Exactly solvable pieces for the spin-1/2 Heisenberg model on the staggered dimer cubic lattice, J = (1, 3/4, 1/4)

Spins 1/2 sit on the infinite staggered dimer cubic lattice. Its 3D cell has two sites (A1, A2), and A2(−1,1,1) is A2 shifted by (−1,1,1) cells. Each cell's six bonds form three symmetry classes:
class 1, J₁ = 1: A1–A2 (making dimers)
class 2, J₂ = 3/4: A1–A2(−1,1,1) (making dimers)
class 3, J₃ = 1/4: A1–A2(−1,0,0), A1–A2(0,0,1), A1–A2(−1,1,0), A1–A2(0,1,1) (making sheets)
H = Σ J Sᵢ·Sⱼ counts each bond once, with ħ = 1. Bound the ground-state energy per site, e.

Decimal bounds are rounded outwards (lower ones down, upper ones up). Gaps and percentages come from the printed numbers.

Let cₖ be the mean of ⟨S·S⟩ over class k. The classes have 1/2, 1/2 and 2 bonds per site, so e = (1/2)c₁ + (3/8)c₂ + (1/2)c₃. An operator inequality on a small piece, averaged over its symmetry copies, constrains c₁, c₂ and c₃ in any state. Minimizing e under such constraints gives a lower bound. A piece's sites are numbered as listed, and a sum of spins shares its letter with its quantum number.

Single bonds allow −3/4 ≤ c₁, c₂, c₃ ≤ 1/4, so e ≥ −33/32, with the optimum c = (−3/4, −3/4, −3/4).

Stars.
(a) On the two-arm star {A1, A2, A2(−1,1,1)}, K = S₂+S₃ and T = S₁+K give S₁·K = (1/2)T(T+1) − (1/2)K(K+1) − 3/8, with minimum −1 at (K, T) = (1, 1/2) (next 0 at (0, 1/2), then 1/2 at (1, 3/2)). Its bonds 1–2 (class 1) and 1–3 (class 2) give c₁ + c₂ ≥ −1, which the last optimum's −3/2 violates.
(b) On the three-arm star {A1, A2, A2(−1,0,0), A2(0,0,1)}, K = S₂+S₃+S₄ and T = S₁+K give S₁·K = (1/2)T(T+1) − (1/2)K(K+1) − 3/8, with minimum −5/4 at (K, T) = (3/2, 1) (next −3/4 at (1/2, 0), then 1/4 at (1/2, 1)). Its bonds 1–2 (class 1) and 1–3, 1–4 (class 3) give c₁ + 2c₃ ≥ −5/4, which the last optimum's −9/4 violates.
(c) The three-arm star {A1, A2, A2(−1,0,0), A2(−1,1,1)} has the levels of (b). Its bonds 1–2 (class 1), 1–4 (class 2) and 1–3 (class 3) give c₁ + c₂ + c₃ ≥ −5/4, which the last optimum's −9/4 violates.
By (a), (b) and (c), e = (1/8)(c₁ + c₂) + (1/8)(c₁ + 2c₃) + (1/4)(c₁ + c₂ + c₃) ≥ −1/8 − 5/32 − 5/16 = −19/32, now at c = (−3/4, −1/4, −1/4).

Complete multipartite pieces.
(d) On the square {A1, A1(1,0,0), A2, A2(0,1,1)} (opposite corners first), K = S₁+S₂, L = S₃+S₄ and T = K+L give K·L = (1/2)T(T+1) − (1/2)L(L+1) − (1/2)K(K+1), with minimum −2 at (K, L, T) = (1, 1, 0) (next −1 at (1, 1, 1)). Its bonds 1–3 (class 1), 2–4 (class 2) and 1–4, 2–3 (class 3) give c₁ + c₂ + 2c₃ ≥ −2, which the last optimum's −3/2 satisfies.
They gain nothing, as c = (−3/4, −1/4, −1/4) still satisfies both inequalities kept for these pieces. The other is 4c₃ ≥ −2, from equal weights on the square {A1, A1(0,1,0), A2(−1,1,0), A2(0,1,1)} (opposite corners first).

Trial states give upper bounds.
Put A2 down and A1 up in every cell. Then 1 of 1, 1 of 1 and 4 of 4 bonds are antiparallel, so c = (−1/4, −1/4, −1/4) and e ≤ −11/32 = −0.34375.
On each antiparallel bond of class 1 or 2, with i up and j down, now apply exp(−2iθ SˣᵢSʸⱼ), and write s = sin θ, u = cos θ. These gates commute, and a partner of spin S shortens a site's mean spin by u^(2S). Summing 2S over a site's partners gives m = 2. With g = uᵐ⁻¹, a gated bond's ⟨S·S⟩ is multiplied by gᵢgⱼ + s(gᵢ + gⱼ), and any other's by u^(2S) for each partner that its ends don't share:
  c₁ = −(1/4)u² − (1/2)su
  c₂ = −(1/4)u² − (1/2)su
  c₃ = −(1/4)u⁴
At s = 0.39, c ≈ (−0.3915, −0.3915, −0.1797) and e ≤ −0.4324.
Or isolate the bond {A1, A2}, repeated in every cell. Rotation-averaged ground states make all other bonds vanish. So e ≤ (−3/4)/2 = −3/8 = −0.375.

Each row keeps the pieces above it, except in the last column. Gaps run from the exact fractions above to the −0.4324 of the gated state, relative to its magnitude.
pieces added | inequalities kept for these pieces (the strongest for each left side) | e ≥ | gap | e ≥ from these and single bonds
single bonds | 6 | −1.0313 | 138% | −1.0313
stars | 13 | −0.5938 | 37% | −0.5938
complete multipartite pieces | 2 | −0.5938 | 37% | −0.7813
The last column also rests on:
  for complete multipartite pieces, e = (1/4)c₁ + (1/8)c₂ + (1/4)(c₁ + c₂ + 2c₃) ≥ −3/16 − 3/32 − 1/2 = −25/32
Of the inequalities kept in all rows together, ten aren't printed above, as no bound in the table needs them.

So −0.5938 ≤ e ≤ −0.4324. The gated state leaves slack 0.2170 in (a), 0.4991 in (b) and 0.2873 in (c). Multiplied by 1/8, 1/8 and 1/4, that is 16.8%, 38.7% and 44.5% of the gap of 0.1614. With e ≤ −0.4324, single bonds and the lettered inequalities force c₂ ≤ 0.181; c₃ ≤ 0.073.

Varying J₃ alone also uses:
  4c₃ ≥ −3/2, from equal weights on the four-arm star {A1, A2(−1,0,0), A2(0,0,1), A2(−1,1,0), A2(0,1,1)}
  c₁ + 4c₃ ≥ −7/4, from equal weights on the five-arm star {A1, A2, A2(−1,0,0), A2(0,0,1), A2(−1,1,0), A2(0,1,1)}
  c₁ + c₂ + 4c₃ ≥ −2, from equal weights on the six-arm star {A1, A2, A2(−1,0,0), A2(0,0,1), A2(−1,1,0), A2(0,1,1), A2(−1,1,1)}
The bound is then a broken line:
J₃ | optimal c | e ≥
0 to 1 | (−3/4, −1/4, −1/4) | −15/32 − (1/2)J₃
1 to 2 | (−1/4, −1/4, −3/8) | −7/32 − (3/4)J₃